Barta's bound for the XXZ model on a 13-site fragment of the face-centred cubic lattice

For 13 spins 1/2, H = Σ (−SᵢˣSⱼˣ − SᵢʸSⱼʸ + SᵢᶻSⱼᶻ) over 20 bonds: 1–3, 1–7, 1–9, 2–4, 2–7, 2–10, 3–5, 3–8, 3–9, 4–6, 4–10, 4–11, 5–8, 6–11, 7–9, 7–10, 7–12, 7–13, 9–12, 10–13. Bound the lowest energy E with total Sᶻ = 1/2, and the step from E to the lowest energy with Sᶻ = 3/2.

Bounds are rounded outwards (lower ones down, upper ones up) unless marked “about”. Errors and the step's range come from the printed bounds.

Every exchange element is −1/2, though the graph has odd loops, so E ≥ min Hψ/ψ for any ψ > 0 on the 1716 configurations with 6 spins down. If a counts antiparallel bonds, ψ = 1 has Hψ/ψ = 5 − a. As a is at most 14 and averages 20×2×6×7/(13×12) = 140/13, −9 ≤ E ≤ −5.769.

Take ψ = tᵃ with t = 1.26. Exchanging an antiparallel bond's spins adds −½t^(the change in a) to the diagonal energy. The worst configuration at each a:
a | configurations | down spins of the worst | Hψ/ψ
14 | 85 | {3,5,6,7,9,10} | −2 − ½(6 + 4t⁻¹ + 3t⁻² + t⁻³) ≥ −7.783
13 | 262 | {1,5,6,7,10,12} | −1.5 − ½(2t + 8 + 2t⁻¹ + t⁻²) ≥ −7.869
12 | 346 | {1,2,5,6,7,12} | −1 − ½(2t² + 3t + 6 + t⁻¹) ≥ −7.875
11 | 352 | {2,3,4,5,9,10} | −0.5 − ½(t³ + 4t² + t + 4 + t⁻¹) ≥ −7.703
10 | 235 | {1,2,3,4,6,9} | −½(t³ + 5t² + 2t + 2) ≥ −7.230
9 | 212 | {1,3,4,5,6,9} | 0.5 − ½(t⁵ + t⁴ + 3t² + t + 2 + t⁻²) ≥ −6.675
8 | 103 | {1,2,6,7,9,12} | 1 − ½(3t⁴ + t³ + 2t + 2) ≥ −6.041
7 | 78 | {2,3,4,5,8,10} | 1.5 − ½(t⁵ + 2t⁴ + t³ + 3t²) ≥ −5.990
6 | 22 | {4,5,6,8,11,12} | 2 − ½(2t⁴ + t³ + 3t²) ≥ −3.903
5 | 18 | {1,7,9,10,12,13} | 2.5 − ½(t⁵ + 2t⁴ + t³ + t) ≥ −3.239
4 | 1 | {3,4,5,6,8,11} | 3 − ½(2t⁴ + 2t³) ≥ −1.521
3 | 2 | {1,3,5,8,9,12} | 3.5 − ½(t⁴ + t³ + t²) ≥ 0.445
So E ≥ −7.875. Raising t worsens the row a = 12, and lowering it a = 13. Numerically, those values of a hold 23% and 39% of the true state's weight.

For comparison, H is half the sum of the stars of 2, 3, 4 and 6 bonds around every site, with the minima −(2 + 2)/4, −(3 + 2)/4, −(4 + 2)/4 and −(6 + 2)/4, so E ≥ ½(−6×1 − 2×1.25 − 4×1.5 − 2) = −8.25.

The eigenvector certifies −7.13992 ≤ E ≤ −7.13991. Barta's and Rayleigh's bounds, each optimized, with parameters counted after symmetry and errors relative to that upper end:
  tᵃ (1 parameter): −7.869 (10%) and −6.922 (3.1%)
  a factor per bond and site (14 parameters): −7.491 (4.9%) and −7.073 (0.94%)
  + pairs at distance 2 (25 parameters, 0.1 s): −7.296 (2.2%) and −7.1312 (0.12%)
  + all pairs (30 parameters, 0.1 s): −7.262 (1.7%) and −7.1355 (0.062%)
Rayleigh's best t is about 1.442, and at its unrounded value Barta's bound is about −10.5.

With 5 spins down, such functions give [−6.906, −6.7432]. So by them alone the step lies between −6.906 + 7.1355 = 0.2295 and −6.7432 + 7.262 = 0.5188. That sector's eigenvector certifies [−6.74650, −6.74649], and the two eigenvectors narrow the difference to [0.39341, 0.39343].